A particle in an octomino

A · · ·
B · · C
D E F G
H · · ·

A to H are unit squares. Bound the lowest eigenvalue λ of the continuum −∇² in the lettered region, with ψ = 0 on its walls. How is the kinetic energy shared between the directions?

Bounds, including the ranges in percent, are rounded outwards (lower ones down, upper ones up). Gaps and those ranges come from the printed bounds.

Enlarging the region lowers λ, so the enclosing 4×4 box gives λ ≥ π²(1/16 + 1/16) ≥ 1.233. Rounding it into a disc of the same area 8 also lowers it (Faber–Krahn), so λ ≥ 2.4048²π/8 ≥ 2.271. Along a wall-to-wall chord of length ℓ, the kinetic energy is at least π²/ℓ² per unit probability. Summed over the axis-parallel chords through a point, 1/ℓ² is 1/16 + 1/16 = 1/8 in D; 1/16 + 1/4 = 5/16 in G; 1/16 + 1 = 17/16 in A, B, E, F and H; 1/4 + 1 = 5/4 in C. So λ ≥ π²/8 ≥ 1.233.

The inscribed 1×4 rectangle ABDH gives λ ≤ 17π²/16 ≤ 10.49. A better trial state mixes the normalized ground states of three rectangles, each extended by zero: u₁ on ABDH (1×4, level 10.49), u₂ on DEFG (4×1, level 10.49) and u₃ on CG (1×2, level 12.34). Where they overlap, (∫uᵢuⱼ, ∫∇uᵢ·∇uⱼ) is (0.139, 0.172) for u₁u₂; (0.144, 0.445) for u₂u₃. These are rounded to the safe side, and ψ = 9u₁ + 10u₂ + 3u₃ has ∫ψ² ≥ 223.66 and ∫|∇ψ|² ≤ 2067.41, so λ ≤ 9.244.

Hersch's method gives each shared edge its own number p, and adds p∫ψ² over that edge to the energy on one side and −p∫ψ² on the other, which changes nothing in total. Each square then separates into intervals with these Robin coefficients at their ends (∞ at walls), and λ is at least the lowest square's level. The table gives each interval's two coefficients and its ground state, with rounded constants and coordinates measured within the square, and adds up the exact levels, each rounded down.

square | x ends: ground state | y ends: ground state | level ≥
A | (∞, ∞): sin(πx) | (−1.7, ∞): sinh(1.55(1−y)) | 9.86 − 2.42 = 7.44
B | (∞, ∞): sin(πx) | (−1.6, 1.7): sinh(1.60(1−y) + 1.7) | 9.86 − 2.55 = 7.31
C | (∞, ∞): sin(πx) | (−1.7, ∞): sinh(1.55(1−y)) | 9.86 − 2.42 = 7.44
D | (∞, 1.5): sin(2.17x) | (1.7, 1.6): cos(1.60y − 0.82) | 4.72 + 2.56 = 7.28
E | (−1.5, 1.4): cosh(1.51(1−x) + 1.7) | (∞, ∞): sin(πy) | −2.27 + 9.86 = 7.59
F | (−1.4, 0): cosh(1.54(1−x)) | (∞, ∞): sin(πy) | −2.36 + 9.86 = 7.50
G | (0, ∞): cos(πx/2) | (∞, 1.7): sin(2.22y) | 2.46 + 4.94 = 7.40
H | (∞, ∞): sin(πx) | (∞, −1.7): sinh(1.55y) | 9.86 − 2.42 = 7.44

Hence λ ≥ 7.28, set by D. Subdividing tightens this. Each row below uses the optimal p on its grid for the lower bound, and Rayleigh–Ritz with piecewise biquadratic functions for the upper one. Graded parts grow as 1:3:5:… from both ends.

parts per side | numbers p | functions | lower | upper | gap/upper | time
1 | 7 | 15 | 7.37 | 8.25 | 11% | 5 ms
2 equal | 46 | 93 | 7.47 | 8.12 | 8.0% | 9 ms
4 equal | 220 | 441 | 7.72 | 8.04 | 4.0% | 20 ms
8 equal | 952 | 1905 | 7.86 | 8.02 | 2.0% | 60 ms
8 graded | 952 | 1905 | 7.934 | 7.999 | 0.81% | 60 ms
16 graded | 3952 | 7905 | 7.977 | 7.997 | 0.25% | 0.3 s

The certificate's 7.28 closes 87% of the gap between Faber–Krahn's 2.271 and the upper bound 7.997.

Let T be the ground state's kinetic energy along the x axis. Multiplying that term by t is the same as dividing lengths along the axis by √t, and the new level is at most 7.997 + (t − 1)T.

t | lower | upper | hence
0.25 | 2.8858 | 2.8914 | T ≤ 6.82
0.64 | 5.897 | 5.918 | T ≤ 5.84
0.81 | 6.968 | 6.995 | T ≤ 5.42
1.21 | 8.808 | 8.843 | T ≥ 3.86
1.44 | 9.441 | 9.473 | T ≥ 3.28
4 | 11.895 | 11.910 | T ≥ 1.29

With 7.977 ≤ λ ≤ 7.997, T is 48% to 68% of λ along x (the best trial state has 58.6%).